12 repelling beads joined by 11 springs into a tree

Classical beads a to l move in three dimensions. Each of the springs ab, bc, bl, cd, de, dk, ef, eg, eh, ei, ej has the energy r²/2, and each of the 66 pairs of beads adds 1/r, r being their distance. Springs can cross. Enclose the lowest energy E₀.

Bounds are rounded outwards (lower ones down, upper ones up), the best c down, and energies in other dimensions up. Unless stated otherwise, gaps come from the printed bounds, and shares of the gap are rounded so that they add up.

For any w > 0, 1/r ≥ m(w) − wr²/2 with m = (3/2)w^(1/3), and equality at w = 1/r³. Giving each pair a weight w leaves Σ m(w) plus a quadratic form in the positions, with the matrix Ω = L − L(w), where L is the springs' graph Laplacian and L(w) that of the weights. So Ω ⪰ 0 proves E₀ ≥ Σ m(w).

Equal weights. The degrees are 1, 3, 2, 3, 6, 1, 1, 1, 1, 1, 1, 1, and det(λ − L) = λ(λ − 1)⁵(λ⁶ − 17λ⁵ + 103λ⁴ − 273λ³ + 307λ² − 123λ + 12). Its lowest nonzero root, 0.1417, must cover the eigenvalue 12w of L(w), so w = 0.0118 (rounded down) and E₀ ≥ 22.53.

Paths. There are 11, 22, 14, 9, 10 pairs at graph distances D = 1, 2, 3, 4, 5. Try w = c/D³. By Cauchy–Schwarz a pair's r² is at most D times the sum of r² along a shortest path, so it loads each spring there by c/D², shared equally among such paths. The loads, divided by c, are
de: 1 + 7/4 + 11/9 + 7/16 + 10/25 = 4.8097
cd: 1 + 3/4 + 9/9 + 9/16 + 10/25 = 3.7125
bc: 1 + 3/4 + 4/9 + 9/16 + 10/25 = 3.1569
ef eg eh ei ej: 1 + 5/4 + 2/9 + 1/16 + 2/25 = 2.6147
dk: 1 + 2/4 + 6/9 + 2/16 = 2.2917
ab bl: 1 + 2/4 + 1/9 + 2/16 + 5/25 = 1.9361
Loads up to 1 keep Ω ⪰ 0, so c ≈ 0.2079. The unrounded c gives m ≈ 0.8886, 0.4443, 0.2962, 0.2222, 0.1777 and E₀ ≥ 27.47. Testing Ω directly allows c = 0.317, for 31.62.

Free weights. E is convex in the Gram matrix of the beads, so its minimum in 11 dimensions is easy to find, and its unrounded distances give the best w, here rounded down.
pairs | D | r | w | m | r in 3D
ab bl | 1 | 1.227 | 0.541 | 1.2222 | 1.23
bc | 1 | 1.545 | 0.271 | 0.9707 | 1.55
cd | 1 | 1.690 | 0.207 | 0.8873 | 1.70
de | 1 | 2.037 | 0.118 | 0.7357 | 2.07
dk | 1 | 1.226 | 0.543 | 1.2237 | 1.22
ef eg eh ei ej | 1 | 1.405 | 0.36 | 1.0671 | 1.39–1.47
ac cl | 2 | 2.548 | 0.0604 | 0.5885 | 2.55
al | 2 | 1.787 | 0.175 | 0.8390 | 1.79
bd | 2 | 3.234 | 0.0295 | 0.4635 | 3.24
ce | 2 | 3.629 | 0.0209 | 0.4132 | 3.68
ck | 2 | 2.115 | 0.105 | 0.7077 | 2.08
df dg dh di dj | 2 | 2.837 | 0.0437 | 0.5283 | 2.65–3.54
ek | 2 | 2.783 | 0.0464 | 0.5390 | 2.83
fg fh fi fj gh gi gj hi hj ij | 2 | 2.091 | 0.109 | 0.7165 | 1.86–2.75
ad dl | 3 | 4.171 | 0.0137 | 0.3589 | 4.18
be | 3 | 5.152 | 0.00731 | 0.2911 | 5.20
bk | 3 | 3.463 | 0.024 | 0.4327 | 3.42
cf cg ch ci cj | 3 | 4.303 | 0.0125 | 0.3481 | 3.93–5.12
fk gk hk ik jk | 3 | 3.482 | 0.0236 | 0.4303 | 3.02–4.23
ae el | 4 | 6.052 | 0.00451 | 0.2478 | 6.10
ak kl | 4 | 4.344 | 0.0121 | 0.3444 | 4.30
bf bg bh bi bj | 4 | 5.765 | 0.00522 | 0.2602 | 5.33–6.63
af ag ah ai aj fl gl hl il jl | 5 | 6.637 | 0.00341 | 0.2258 | 6.05–7.51
Ω has the diagonal 0.176, 1.56, 1.213, 1.857, 3.998, 0.112, 0.112, 0.112, 0.112, 0.112, 0.139, 0.176, and exact elimination finds only the positive pivots 0.176, 0.365, 0.296, 0.209, 1.15, 0.003, 0.002, 0.002, 0.002, 0.0008, 0.0006. So E₀ ≥ 35.62. Weights of 14 digits (0.03 s) give 35.65, and with the best of 150 descents in 3D,
35.65 ≤ E₀ ≤ 35.94.

Relative to the upper bound, the gap is 37% with equal weights, 24% with paths, 12% with the best c and 0.81% with free weights. The relaxed optimum spans 7 dimensions (numerically), with Σx² = 78.4, 3.24, 2.19, 2.19, 2.19, 2.19, 1.60 along its principal axes. The trial has Σx² = 81.2, 6.67, 5.42. Of the gap, from unrounded values, 0.1% is the quadratic form Ω, and the tangents lose 99.9%, led by the rows of fg (60.3%), df (12.6%) and fk (12.4%). The best energies found in 1D (43.59) and in 2D (36.73) obey the same bound.